A donor in a parabolic wire

The confinement has ω_x = 0.1 and ω_y = 0.25. In effective atomic units and without spin, H = ½p² + 0.005x² + 0.03125y² − 1/r. Enclose E, the second level with odd parity under x → −x, even parity under y → −y and even parity under z → −z, in the 3D continuum.

Bounds, including intermediate ones, are rounded outwards (lower ones down, upper ones up), and each ε up to which W ≥ 0 is proved is rounded down. Gaps and percentages come from the printed numbers.

Expanded, H = H₀ − 1/r with H₀ = ½p² + 0.005x² + 0.03125y². Its normal modes have Ω = 0.1 along x, with one quantum of 0.1 for the odd parity; Ω = 0.25 along y, and motion along z is free. So its spectrum in the sector starts at E₀ = 0.275.

Dropping the harmonic terms leaves the Coulomb level n = 3, so E ≥ −1/18. Giving 0.26p² to the attraction puts its level n = 3 at −(1/18)/0.52. Then H₀ − 0.26p² starts at 0.275·√0.48 ≥ 0.19052. Together, E ≥ 0.08368.

To prove E ≥ ε, show that H − ε has at most one negative eigenvalue. For a share t of the kinetic energy, write H − ε = [t(p² + λ²)/2 − 1/r] + W. The bracket is diagonal in the Sturmians, which are Coulomb functions with the common exponent λ and ⟨1/r⟩ = 1. Its entries are tλn − 1, with n = radial nodes + ℓ + 1, so only the first few are negative. If W ≥ 0, then W ≥ WP(PWP)⁻¹PW for any projector P (Aronszajn), and with P on a few Sturmians that leaves a finite matrix. For one function φ, with w = ⟨s, Wφ⟩ on each Sturmian s, the determinant changes sign, so that one negative eigenvalue is lifted, if ⟨φ, Wφ⟩ + Σw²/(tλn − 1) < 0. Sturmians left out of a table have w = 0.

Take t = 0.31, λ = 0.9 and ε = 0.1. Then H₀ − 0.155p² starts at 0.275·√0.69 ≥ 0.22843. That is at least ε + tλ²/2 = 0.22555, so W ≥ 0. For the single Sturmian φ with nℓ, abs(m) = 3p, 1,
  Wφ = [1.863/r − 0.505 + 0.005x² + 0.03125y²]φ.
The table has each operator's element between s and φ at λ = 1. By scaling, w is their sum with the weights −0.505/0.9 ≈ −0.56111, 0.005/0.9³ ≈ 0.0068587 and 0.03125/0.9³ ≈ 0.042867, plus 1.863 for s = φ.
s (nℓ, abs(m)) | overlap | x² | y² | w | tλn − 1 | w²/(tλn − 1)
2p, 1 | −1 | −27/2 | −9/2 | 0.2756 | −0.442 | −0.1718
3p, 1 | 3 | 36 | 12 | 0.9410 | −0.163 | −5.432
4p, 1 | −√10/2 | −27√10/2 | −9√10/2 | −0.01562 | 0.116 | 0.0021
4f, 3 | 0 | −15 | 15 | 0.5401 | 0.116 | 2.515
4f, 1 | 0 | 3√15 | √15 | 0.2457 | 0.116 | 0.5204
5p, 1 | 0 | 54√5/5 | 18√5/5 | 0.5107 | 0.395 | 0.6603
5f, 3 | 0 | 21√2/2 | −21√2/2 | −0.5347 | 0.395 | 0.7238
5f, 1 | 0 | −21√30/10 | −7√30/10 | −0.2432 | 0.395 | 0.1497
6p, 1 | 0 | −9√35/10 | −3√35/10 | −0.1126 | 0.674 | 0.01881
6f, 3 | 0 | −9/2 | 9/2 | 0.1620 | 0.674 | 0.03894
6f, 1 | 0 | 9√15/10 | 3√15/10 | 0.07371 | 0.674 | 0.0081
The last column and ⟨φ, Wφ⟩ = 0.9410 add up to −0.026 < 0. That lifts one of the two negative eigenvalues, so E ≥ 0.1.

Now P takes all Sturmians with n ≤ N. The upper bound is Rayleigh–Ritz's in the same shells, with its own λ, and both are checked in interval arithmetic.
N | functions | λ | t | lower | upper | gap/binding | seconds, given λ
3 | 2 | 0.75 | 0.34 | 0.127 | 0.41 | 3.0 | 0.01
4 | 5 | 0.65 | 0.37 | 0.140 | 0.273 | 1.4 | 0.01
6 | 14 | 1 | 0.174 | 0.162 | 0.208 | 0.48 | 0.02
8 | 30 | 1 | 0.159 | 0.1726 | 0.190 | 0.18 | 0.03
11 | 70 | 1 | 0.153 | 0.1765 | 0.1833 | 0.071 | 0.05
15 | 168 | 1 | 0.149 | 0.17887 | 0.18036 | 0.016 | 0.2
21 | 440 | 1.2 | 0.11 | 0.17972 | 0.17987 | 0.0016 | 0.6
The binding energy obeys 0.09513 ≤ E₀ − E ≤ 0.09528, and relative gaps use its lower end. The earlier lower bounds fall short of the best upper one by 247% (free atom), 101% (shared kinetic energy) and 84% (one-function projection).

Keeping only the lowest angular momenta, at N = 15 and the same λ, with t searched afresh:
max ℓ | its weight in ψ at N = 21 (uncertified) | lower | upper
1 | 0.2340 | none found | 0.3406
3 | 0.4972 | 0.152 | 0.242
5 | 0.1892 | 0.1713 | 0.203
7 | 0.0568 | 0.1752 | 0.1885
9 | 0.0163 | 0.1771 | 0.1833

At N = 15 and λ = 1, a small t leaves more Sturmians with tλn < 1, and a large t makes W ≥ 0 fail sooner:
t | 1/(tλ) | W ≥ 0 is proved up to ε = | lower
0.01 | 100 | 0.26862 | none found
0.04 | 25.0 | 0.24944 | none found
0.08 | 12.5 | 0.22377 | 0.145
0.149 | 6.71 | 0.17918 | 0.17887
0.29 | 3.45 | 0.08671 | 0.0866

The best Ritz function's moments (uncertified) are ⟨1/r⟩ ≈ 0.154, ⟨x²⟩ ≈ 13.7, ⟨y²⟩ ≈ 1.93 and ⟨z²⟩ ≈ 57.4.

Other levels, bounded the same way:
sector | level | lower | upper | level − E ≥ | ≤
even in x, even in y, even in z | 1 | −0.468365 | −0.468360 | −0.648235 | −0.648080
even in x, even in y, odd in z | 1 | −0.028699 | −0.028697 | −0.208569 | −0.208417
odd in x, even in y, odd in z | 1 | 0.135243 | 0.135250 | −0.044627 | −0.044470
odd in x, even in y, even in z | 1 | 0.003033 | 0.003039 | −0.176837 | −0.176681

Varying a factor on the confining frequencies:
factor | E₀ | binding at least | at most
0.3 | 0.0825 | 0.079908 | 0.079909
0.7 | 0.1925 | 0.089214 | 0.089273
1 | 0.275 | 0.09513 | 0.09528
1.4 | 0.385 | 0.1013 | 0.1025